Weighted cluster bounds for the Hubbard model with exchange on the dimerized zigzag ladder at n = 1

Spin-½ electrons move on an infinite one-dimensional lattice with sites A and B in each cell. Each cell's bonds, with the far end's cell offset in brackets, are of three types:
  α (strong): A–B, with t = 1, J = 0.4
  β (weak): B–A(1), with t = 0.8, J = 0.26
  γ (second neighbours): A–A(1), B–B(1), with t = −0.3, J = 0.04
Each site has four bonds.

  H = Σ_bonds [−t T_ij + J S_i·S_j] + Σ_sites U d_i,

with T_ij = Σ_σ (c†_iσ c_jσ + h.c.), n_i = n_i↑ + n_i↓, d_i = n_i↑ n_i↓ and S_i the spin at i. Here U = 12. There is n = 1 electron per site, and e is the ground-state energy per site. How well do clusters of 2 to 8 sites bound e from below?

Bounds are rounded outwards (lower ones down, upper ones up), and levels are rounded down unless marked “about”. Unless stated otherwise, gaps and percentages come from the printed numbers.

Single bonds. Sharing each site's terms equally among its bonds writes H − μ Σ n_i, with μ = 1, as a sum of two-site operators h.
  α, 1 per cell: h = −T_12 + 0.4 S_1·S_2 + 3(d_1 + d_2) − 0.25(n_1 + n_2). With N = 0 to 4 electrons the lowest levels are 0, −1.25, 0.85 − 0.05√2689 ≥ −1.7428, 1.25 and 5.
  β, 1 per cell: h = −0.8 T_12 + 0.26 S_1·S_2 + 3(d_1 + d_2) − 0.25(n_1 + n_2). The levels are 0, −1.05, −1.3585, 1.45 and 5.
  γ, 2 per cell: h = 0.3 T_12 + 0.04 S_1·S_2 + 3(d_1 + d_2) − 0.25(n_1 + n_2). The levels are 0, −0.55, −0.6445, 1.95 and 5.
A cell has ⟨Σ n_i⟩ = 2, so e ≥ [−1.7428 − 1.3585 + 2 × (−0.6445) + 1 × 2]/2 ≥ −1.1952.

Upper bounds come from trial states. Uncorrelated sites, filled at random so as to minimize just the on-site terms, have energy 0. A Hartree–Fock state (local spins up to 0.49, hardly any net spin) gives e ≤ −0.208069. Matrix-product states of bond dimension 16 and 40 give e ≤ −0.348864 and −0.348896. A gap is the distance from a lower bound to −0.348896, relative to the energy 0.348896 gained over the uncorrelated sites.

Anderson's clusters. Averaging a ground state over the lattice's symmetries keeps its energy and gives equivalent terms equal means. All sites are equivalent. So if a cluster operator h has the same total coefficient, for each type of term, as one cell of H − μ Σ n_i, then 2e − 2μ = ⟨h⟩, which is at least the lowest level λ of h over all sectors of particle number and Sᶻ. Each bound has its own best μ, and a cluster's means refer to a mixture of the lowest states of h with the right density. The table gives the lower bound on e when each total is shared equally, and when the shares are optimized. Sites are named by position, so B1 is site B of cell 1.
row | sites | shape | bonds | largest sector | equal weights | optimized | gap | seconds
(a) | A0 B0 A1 | triangle | 1α 1β 1γ | 9 | −0.455332 | −0.388285 | 11% | <0.1
(b) | A0 B0 A1 B1 | two triangles | 2α 1β 2γ | 36 | −0.418430 | −0.367786 | 5.4% | <0.1
(c) | A0 B0 A1 B1 A2 | three triangles | 2α 2β 3γ | 100 | −0.404475 | −0.353196 | 1.2% | 0.6
(d) | A0 B0 A1 B1 A2 B2 | four triangles | 3α 2β 4γ | 400 | −0.380227 | −0.352033 | 0.90% | 0.7
(e) | A0 B0 A1 B1 A2 B2 A3 | five triangles | 3α 3β 5γ | 1225 | −0.386170 | −0.349847 | 0.27% | 6
(f) | A0 B0 A1 B1 A2 B2 A3 B3 | six triangles | 4α 3β 6γ | 4900 | −0.368677 | −0.349628 | 0.21% | 14
With equal weights (e) loses to some smaller cluster. Optimized, (b) with 4 sites beats every equal-weight row.

Number the sites as listed, from 1. Row (a) has bonds α 12, β 23, γ 13. Its optimized weights, at μ = 4.06, round to
  h = −T_12 − 0.8 T_23 + 0.6 T_13 + 0.4 S_1·S_2 + 0.26 S_2·S_3 + 0.08 S_1·S_3 + 6.3 d_1 + 17.66 d_2 + 0.04 d_3 − 1.13 n_1 − 6.98 n_2 − 0.01 n_3.
With 0, 1, 2, … electrons the lowest levels are about 0.00, −7.21, −8.901, −8.897, −8.893, −3.17, 7.76. The proved minimum gives e ≥ [−8.900578 + 4.06 × 2]/2 = −0.390289. A separate certificate, not shown, has less rounded coefficients, and its own minimum over all particle numbers gives −0.388285.

Row (c) has bonds α 12 34, β 23 45, γ 13 24 35. Its optimized weights, at μ = 5.278, round to
  h = −0.145 T_12 − 0.855 T_34 − 0.506 T_23 − 0.294 T_45 + 0.177 T_13 + 0.237 T_24 + 0.186 T_35 + 0.069 S_1·S_2 + 0.331 S_3·S_4 − 0.228 S_2·S_3 + 0.488 S_4·S_5 − 0.049 S_1·S_3 − 0.382 S_2·S_4 + 0.511 S_3·S_5 − 0.031 d_1 + 3.475 d_2 + 12.159 d_3 + 8.405 d_4 − 0.008 d_5 + 0.049 n_1 − 1.664 n_2 − 5.45 n_3 − 3.502 n_4 + 0.011 n_5.
The levels are about 0.00, −5.81, −9.54, −11.225, −11.262, −11.263, −11.263, −11.16, −9.37, −4.24, 2.89. The proved minimum gives e ≥ [−11.262629 + 5.278 × 2]/2 ≥ −0.353315. A separate certificate with less rounded coefficients gives −0.353196.

Row (d) has bonds α 12 34 56, β 23 45, γ 13 24 35 46. Its optimized weights, at μ = 5.65, round to
  h = −0.14(T_12 + T_56)/2 − 0.86 T_34 − 0.8(T_23 + T_45)/2 + 0.26(T_13 + T_46)/2 + 0.34(T_24 + T_35)/2 + 0.02(S_1·S_2 + S_5·S_6)/2 + 0.38 S_3·S_4 + 0.26(S_2·S_3 + S_4·S_5)/2 − 0.2(S_1·S_3 + S_4·S_6)/2 + 0.28(S_2·S_4 + S_3·S_5)/2 − 0.1(d_1 + d_6)/2 + 3.52(d_2 + d_5)/2 + 20.58(d_3 + d_4)/2 + 0.05(n_1 + n_6)/2 − 1.69(n_2 + n_5)/2 − 9.66(n_3 + n_4)/2.
The levels are about 0.00, −5.70, −10.29, −11.15, −11.999, −11.998, −12.004, −12.000, −12.002, −11.11, −10.19, −4.98, 1.40. The proved minimum gives e ≥ [−12.004109 + 5.65 × 2]/2 ≥ −0.352055. A separate certificate with less rounded coefficients gives −0.352033.

Row (e) has bonds α 12 34 56, β 23 45 67, γ 13 24 35 46 57. In its certificate, at μ = 5.459, h is the sum over rows of the coefficient times the average of the operators.
operators | equal share | mean at equal shares (uncertified) | optimized coefficient, rounded
T_ij on α bonds, total −1:
  T_12 | 1/3 | 0.69 | −0.01
  T_34 | 1/3 | 0.67 | −0.732
  T_56 | 1/3 | 0.61 | −0.258
T_ij on β bonds, total −0.8:
  T_23 | 1/3 | 0.21 | −0.269
  T_45 | 1/3 | 0.23 | −0.478
  T_67 | 1/3 | 0.34 | −0.053
T_ij on γ bonds, total 0.6:
  T_13 | 1/5 | −0.03 | 0.09
  T_24 | 1/5 | −0.03 | 0.137
  T_35 | 1/5 | −0.03 | 0.173
  T_46 | 1/5 | −0.04 | 0.14
  T_57 | 1/5 | −0.01 | 0.06
d_i, total 24:
  d_1 | 1/7 | 0.02 | −0.026
  d_2 | 1/7 | 0.02 | 0.207
  d_3 | 1/7 | 0.02 | 7.996
  d_4 | 1/7 | 0.02 | 9.871
  d_5 | 1/7 | 0.02 | 4.78
  d_6 | 1/7 | 0.02 | 1.178
  d_7 | 1/7 | 0.01 | −0.006
S_i·S_j on α bonds, total 0.4:
  S_1·S_2 | 1/3 | −0.71 | 0.023
  S_3·S_4 | 1/3 | −0.67 | 0.129
  S_5·S_6 | 1/3 | −0.58 | 0.248
S_i·S_j on β bonds, total 0.26:
  S_2·S_3 | 1/3 | −0.10 | 0.106
  S_4·S_5 | 1/3 | −0.14 | −0.049
  S_6·S_7 | 1/3 | −0.33 | 0.203
S_i·S_j on γ bonds, total 0.08:
  S_1·S_3 | 1/5 | 0.09 | −0.013
  S_2·S_4 | 1/5 | 0.08 | 0.094
  S_3·S_5 | 1/5 | 0.11 | −0.034
  S_4·S_6 | 1/5 | 0.08 | −0.137
  S_5·S_7 | 1/5 | 0.20 | 0.17
n_i, total −10.918:
  n_1 | 1/7 | 1.00 | 0.013
  n_2 | 1/7 | 1.00 | −0.081
  n_3 | 1/7 | 1.00 | −3.651
  n_4 | 1/7 | 1.00 | −4.584
  n_5 | 1/7 | 1.00 | −2.216
  n_6 | 1/7 | 1.00 | −0.403
  n_7 | 1/7 | 1.00 | 0.004
The levels are about 0.00, −5.03, −8.66, −10.88, −11.52, −11.611, −11.617, −11.618, −11.618, −11.612, −11.49, −10.47, −7.98, −3.62, 2.16. The proved minimum gives e ≥ [−11.618401 + 5.459 × 2]/2 ≥ −0.350201. A separate certificate with less rounded coefficients gives −0.349847. Equal weights let ⟨S_2·S_3⟩ exceed ⟨S_6·S_7⟩ by 0.23, and the optimum brings both to about −0.14.

Reweighting (e) gains 0.036323, or 97% of its gap at equal weights. By the unrounded bounds of separate runs, reweighting only S_i·S_j gives 18% of that gain, only d_i gives 16%, only T_ij gives 5% and only n_i gives under 1%. Reweighting all but S_i·S_j gives 97%, all but d_i gives 19%, all but T_ij gives 83% and all but n_i gives 66%.

Result: −0.349628 ≤ e ≤ −0.348896, a gap of 0.21%. The lower bound comes from row (f), by a separate certificate that is not shown. The best mean-field energy found, −0.208069, is too high by 0.140827 to 0.141559.